A lower bound from overlapping impurity models for a C₂₀H₁₂ dianion with two pentagons and three hexagons in the Hubbard model

The neutral parent is C₂₀H₁₂, with the SMILES C1=C2C=CC3=CC4=CC=CC=C4C3=C2C2=CC=CC=C12. Its 20 carbons, numbered in that order, have one π orbital each, and the 24 bonds are 1–2–…–20, 1–20, 2–14, 5–13, 7–12 and 15–20. The Hamiltonian is H = −Σ tᵢⱼhᵢⱼ + U Σ nᵢ↑nᵢ↓, where hᵢⱼ = Σσ (c†ᵢσ cⱼσ + h.c.) hops along a bond. The hopping tᵢⱼ is 0.9 on 2–14 and 5–13, and 1 on the other bonds, with U = 4.

We bound E₀, the lowest energy of this finite lattice model with 22 π electrons, by writing H as small impurity models plus free electrons.

Bounds are rounded outwards (lower ones down, upper ones up). Gaps and their percentages come from the printed numbers.

The Hückel levels are −2.547, −2.263, −1.846, −1.546, −1.403, −1.216, −1.123, −0.874, −0.647, −0.311, −0.028, 0.744, 0.947, 1.181, 1.218, 1.408, 1.634, 2.145, 2.170 and 2.356, so 22 free electrons close a shell below a gap of 0.772. The best determinant found, which breaks spin symmetry with |n↑ − n↓| up to 0.75, gives −4.778 and a matrix-product state of bond dimension 320 gives E₀ ≤ −7.970. The difference, 3.192, serves as the correlation energy.

Let P be the spin-summed density matrix of free electrons at a temperature τ. For τ = 1, the best of seven tried for single atoms, the chemical potential is 0.31 and the occupations, each rounded from its full value, are 1.89, 1.86, 1.79, 1.73, 1.69, 1.64, 1.61, 1.53, 1.44, 1.30, 1.17, 0.79, 0.69, 0.59, 0.57, 0.50, 0.42, 0.28, 0.27 and 0.23. In P, atom i is tied to just one other orbital, its bath fᵢ ∝ Σ Pᵢⱼcⱼ over j ≠ i. Since 4n↑n↓ = 2(n − 1)² + 2(n − 1), we take from H, for each atom, the two-orbital piece 2(nᵢ − 1)² − vΣσ(c†ᵢσfᵢσ + h.c.) + a(nᵢ − 1) + b(Σσ f†ᵢσfᵢσ − 1), with fᵢ normalized. What remains has no interaction, and the lowest energies of all the parts add up to a lower bound, although the fᵢ overlap. A piece's lowest energy is taken over all electron numbers. Below, fᵢ is row i of 100P, rounded and without its smallest entries, for the first of the equivalent atoms; v, a and b are tuned; and the slack is the piece's mean in the symmetry-averaged trial state less its bound.

atoms | fᵢ ∝ | v | a | b | energy ≥ | slack
1, 6 | 39c₂ + 38c₂₀ − 4c₁₄ − 4c₁₅ − 2c₃ − 2c₄ − 2c₁₃ − 2c₁₆ − 2c₁₈ − 2c₁₉ | 0.58 | −1.01 | −0.25 | −0.5730 | 0.130
2, 5 | 39c₁ + 38c₃ + 33c₁₄ − 4c₅ − 4c₁₅ − 4c₂₀ − 2c₄ − 2c₁₂ − 2c₁₆ − 2c₁₉ | 0.74 | −0.91 | −0.26 | −0.8203 | 0.143
3, 4 | 40c₄ + 38c₂ − 4c₁₃ − 2c₁ − 2c₅ − 2c₆ − 2c₁₅ − 2c₂₀ | 0.58 | −1.03 | −0.34 | −0.5655 | 0.120
7, 20 | 38c₆ + 38c₈ + 36c₁₂ − 5c₁₀ − 4c₅ − 4c₁₃ − 2c₄ − 2c₉ − 2c₁₄ | 0.76 | −0.85 | −0.23 | −0.8508 | 0.146
8, 19 | 40c₉ + 38c₇ − 5c₁₁ − 2c₅ − 2c₆ − 2c₁₀ − 2c₁₃ | 0.58 | −1.01 | −0.35 | −0.5662 | 0.131
9, 18 | 40c₈ + 40c₁₀ − 5c₁₂ − 2c₆ − 2c₇ − 2c₁₁ | 0.6 | −0.96 | −0.36 | −0.5881 | 0.110
10, 17 | 40c₉ + 40c₁₁ − 5c₇ − 2c₈ − 2c₁₂ − 2c₁₃ | 0.61 | −0.93 | −0.38 | −0.6025 | 0.110
11, 16 | 40c₁₀ + 38c₁₂ − 5c₈ − 2c₅ − 2c₆ − 2c₉ − 2c₁₃ − 2c₁₄ | 0.59 | −1.01 | −0.35 | −0.5780 | 0.124
12, 15 | 38c₁₁ + 37c₁₃ + 36c₇ − 5c₉ − 4c₅ − 4c₆ − 2c₂ − 2c₄ − 2c₁₀ − 2c₁₄ − 2c₁₅ | 0.71 | −0.9 | −0.29 | −0.7663 | 0.145
13, 14 | 37c₁₂ + 37c₁₄ + 33c₅ − 4c₃ − 4c₆ − 4c₇ − 2c₁ − 2c₈ − 2c₁₀ − 2c₁₁ − 2c₁₅ − 2c₁₆ − 2c₂₀ | 0.67 | −1.01 | −0.33 | −0.7078 | 0.144

The 20 pieces add up to at least −13.237. H's one-body matrix less theirs has eigenvalues e = 0.585, 0.814, 1.086, 1.109, 1.123, 1.159, 1.167, 1.168, 1.179, 1.181, 1.185, 1.186, 1.188, 1.284, 1.292, 1.452, 1.454, 1.902, 1.940 and 2.067, and the remainder is Σ e(n − 1) over those orbitals, plus (U/2)(22 − 20) = 4. With 22 electrons Σ e(n − 1) is at least −2.009, so E₀ ≥ 4 − 2.009 − 13.237 = −11.246. The 20 pieces' slacks add up to 2.606, which is 80% of the 3.276 between this and the upper bound. The pieces take so much hopping that the gap at the Fermi level shrinks from 0.772 to almost nothing in the remainder.

With P unrounded, τ sets how far the baths reach. A piece can also be a bond with its baths (orthogonalized to it and each other), any one-body terms and tuned shares of U. Each bound is found and verified in about 0.2 s for atoms and 1.4 s for bonds, and gaps are shares of the correlation energy.

τ | neighbours' share of Σ Pᵢⱼ², i ≠ j | E₀ ≥ from 20 atoms | gap | E₀ ≥ from 24 bonds | gap
0.1 | 84% | −13.500 | 173% | −11.058 | 97%
0.2 | 87% | −12.953 | 156% | −10.707 | 86%
0.3 | 90% | −12.341 | 137% | −10.311 | 73%
0.5 | 94% | −11.623 | 114% | −9.794 | 57%
0.7 | 97% | −11.307 | 105% | −9.527 | 49%
1 | 99% | −11.212 | 102% | −9.365 | 44%
2 | 99.8% | −11.482 | 110% | −9.633 | 52%

Without baths, the bounds and gaps are −19.609 (365%) for atoms, −15.959 (250%) for bonds, −12.183 (132%) for triples and −10.447 (78%) for connected sets of four. At best, −9.365 ≤ E₀ ≤ −7.970. At other U, the best of those temperatures give:

U | best determinant | E₀ ≤ | τ | E₀ ≥ from atoms | gap | τ | E₀ ≥ from bonds | gap
0.5 | −24.569 | −24.643 | 0.1 | −24.829 | 251% | 0.1 | −24.706 | 85%
1 | −21.533 | −21.830 | 0.3 | −22.404 | 193% | 0.2 | −22.061 | 78%
2 | −15.464 | −16.650 | 0.5 | −18.201 | 131% | 0.5 | −17.310 | 56%
8 | 8.091 | 4.740 | 2 | −0.311 | 151% | 2 | 2.247 | 74%